Ground-state bootstrap of a triangle of quartic oscillators

On the whole of ℝ³, with ħ = 1, H = 0.5p_x² + 0.5p_y² + 0.25p_z² + V and
  V = (x² + y² + z²) + (x⁴ + y⁴ + z⁴) + 2(y − z)² + 0.5[(x² − y²)² + (x² − z²)²].
Bound the ground energy E₀ on both sides.

Bounds, including derived ones, are rounded outwards (lower ones down, upper ones up). Widths, growth factors and percentages come from the printed numbers, and keep two significant digits.

Expanded, V = 2x⁴ − x²y² − x²z² + 1.5y⁴ + 1.5z⁴ + x² + 3y² − 4yz + 3z². The ground state is invariant under x → −x and (y, z) → (−y, −z). The partial derivatives of V are
  V_x = 8x³ − 2xy² − 2xz² + 2x
  V_y = −2x²y + 6y³ + 6y − 4z
  V_z = −2x²z + 6z³ − 4y + 6z
Stationarity, ⟨[H, O]⟩ = 0, gives
  O = xp_x: ⟨p_x²⟩ = 8⟨x⁴⟩ − 2⟨x²y²⟩ − 2⟨x²z²⟩ + 2⟨x²⟩
  O = yp_y: ⟨p_y²⟩ = −2⟨x²y²⟩ + 6⟨y⁴⟩ + 6⟨y²⟩ − 4⟨yz⟩
  O = zp_z: ⟨p_z²⟩ = −4⟨x²z²⟩ + 12⟨z⁴⟩ − 8⟨yz⟩ + 12⟨z²⟩
  O = 0.5yp_z − zp_y: ⟨x²yz⟩ − 6⟨y³z⟩ + 3⟨yz³⟩ − 2⟨y²⟩ − 3⟨yz⟩ + 4⟨z²⟩ = 0
So E₀ = ⟨ε⟩, with ε = 6x⁴ − 3x²y² − 3x²z² + 4.5y⁴ + 4.5z⁴ + 2x² + 6y² − 8yz + 6z².

Every state has ⟨O†O⟩ ≥ 0, and the ground state also has ⟨O†[H, O]⟩ ≥ 0, as O cannot lower its energy. For O = ∂_x + W, with a polynomial W, these are ⟨P⟩ ≥ 0 and ⟨N⟩ ≥ 0, where
  P = xV_x + W² − W_x, N = ½V_xx − 2WV_x + 0.5W_x² + 0.5W_y² + 0.25W_z², and likewise in the other variables, with their own ⟨p²⟩ from above as the first term of P.

From below:
  O = ∂_x + 1.8x: P₁ = 8x⁴ − 2x²y² − 2x²z² + 5.24x² − 1.8
  O = ∂_y + 2.5y − z: P₂ = −2x²y² + 6y⁴ + 12.25y² − 9yz + z² − 2.5
  O = ∂_z − y + 3.3z: P₃ = −4x²z² + 12z⁴ + y² − 14.6yz + 22.89z² − 3.3
  ε − 0.5P₁ − 0.5P₂ − 0.25P₃ = 2x⁴ − x²y² − x²z² + 1.5y⁴ + 1.5z⁴ − 0.62x² − 0.375y² + 0.15yz − 0.2225z² + 2.975
This equals 2.8 + vᵀGv, where the positive pivots of G's Gaussian elimination show that it is a sum of squares:
  v = (z², yz, y², x², 1), G = [1.5, 0, −0.2, −0.5, −0.11125; 0, 0.4, 0, 0, 0.075; −0.2, 0, 1.5, −0.5, −0.1875; −0.5, 0, −0.5, 2, −0.31; −0.11125, 0.075, −0.1875, −0.31, 0.175], pivots ≈ 1.5, 0.40, 1.5, 1.6, 0.013
Hence E₀ ≥ 2.8.

From above:
  O = ∂_x + 3.23x: N₄ = −51.68x⁴ + 12.92x²y² + 12.92x²z² − 0.92x² − y² − z² + 6.21645
  O = ∂_y + 3.29y − 0.075z: N₅ = 13.16x²y² − 0.3x²yz − 39.48y⁴ + 0.9y³z − x² − 30.48y² + 27.22yz − 0.6z² + 8.41345625
  O = ∂_z − 0.075y + 4.47z: N₆ = −0.3x²yz + 17.88x²z² + 0.9yz³ − 53.64z⁴ − x² − 0.6y² + 36.66yz − 44.64z² + 7.9980375
  −ε − 0.18N₄ − 0.17N₅ − 0.12N₆ = 3.3024x⁴ − 1.5628x²y² + 0.087x²yz − 1.4712x²z² + 2.2116y⁴ − 0.153y³z − 0.108yz³ + 1.9368z⁴ − 1.5444x² − 0.5664y² − 1.0266yz − 0.3612z² − 3.5090130625
This equals −4.26 + vᵀGv:
  v = (z², yz, y², x², 1), G = [1.9368, −0.054, −0.7, −0.7356, −0.1806; −0.054, 1.4, −0.0765, 0.0435, −0.5133; −0.7, −0.0765, 2.2116, −0.7814, −0.2832; −0.7356, 0.0435, −0.7814, 3.3024, −0.7722; −0.1806, −0.5133, −0.2832, −0.7722, 0.7509869375], pivots ≈ 1.9, 1.4, 2.0, 2.5, 0.029
Hence E₀ ≤ 4.26.

Give weight 1 to x, y and z and weight 2 to each momentum. Both conditions, for all O up to a total weight, and stationarity, for products of two such O, form a semidefinite program in the moments. Its least and greatest ⟨H⟩ bound E₀, and its duals are checked exactly. The width between the bounds is relative to the zero-point energy, E₀ − min V ≈ 3.23.

constraints | free moments | lower | upper | width | seconds
⟨V⟩ with position moments only | 13 | 0 | none | — | 0.03
weight 2, without ⟨O†[H, O]⟩ ≥ 0 | 12 | 2.85 | none | — | 0.04
weight 2 (13 operators) | 12 | 2.85 | 3.94 | 0.34 | 0.07
weight 3 (32 operators) | 32 | 3.2313 | 3.264 | 0.010 | 0.1
weight 4 (71 operators) | 65 | 3.233592 | 3.23394 | 1.1×10⁻⁴ | 1
weight 5 (140 operators) | 129 | 3.23360462 | 3.23360504 | 1.3×10⁻⁷ | 8

Trial states give E₀ ≤ 3.311 (Hartree product) and E₀ ≤ 3.23360466 (24 oscillator states a variable). The bootstrap's upper bound passes the first at weight 3.

With constraints left out at weight 4, each bound's distance from the opposite end of the best interval, [3.23360462, 3.23360466], grows by the factor in brackets:

restriction | lower | upper
momenta appear in no product | 3.2264 (×570) | 3.77 (×1600)
no O above weight 2 mixes variables | 3.215 (×1500) | 3.268 (×100)
no O above weight 2 mixes three variables | 3.233591 (×1.1) | 3.23395 (×1.0)
⟨O†[H, O]⟩ ≥ 0 only to weight 3, stationarity kept | 3.2313 (×180) | 3.264 (×91)
no O of weight 4 acts on y | 3.23301 (×47) | 3.2428 (×27)

The same constraints bound other means. The further columns are uncertified.

mean of | certified at weight 4 | a loose optimum at weight 2, without ⟨O†[H, O]⟩ ≥ 0 | Hartree product state
x² | [0.20721, 0.20756] | 0.27 | 0.21
y² | [0.18496, 0.18503] | 0.22 | 0.17
z² | [0.14023, 0.14029] | 0.17 | 0.13
x²y² | [0.03927, 0.03938] | 0.061 | 0.035
yz | [0.04066, 0.04072] | 0.064 | 0 within 10⁻⁴
x²z² | [0.02974, 0.02982] | 0.046 | 0.026
x⁴ | [0.11836, 0.11850] | 0.074 | 0.12
p_x² | [1.22376, 1.22430] | 0.92 | 1.23

The covariance of x² and y² is in [0.00086, 0.00106], so they are correlated. O = 0.35y + z + 0.01x²y + 0.02x²z − 0.02y³ has zero mean, ⟨O[H, O]⟩ ≤ 0.3104 and ⟨O²⟩ ≥ 0.1909, so E₁ − E₀ ≤ 1.626 (diagonalization gives 1.622). A Gaussian with variances 0.2, 0.17 and 0.13 gives E₀ ≤ 3.3272, above the best upper bound by 2.9% of the zero-point energy.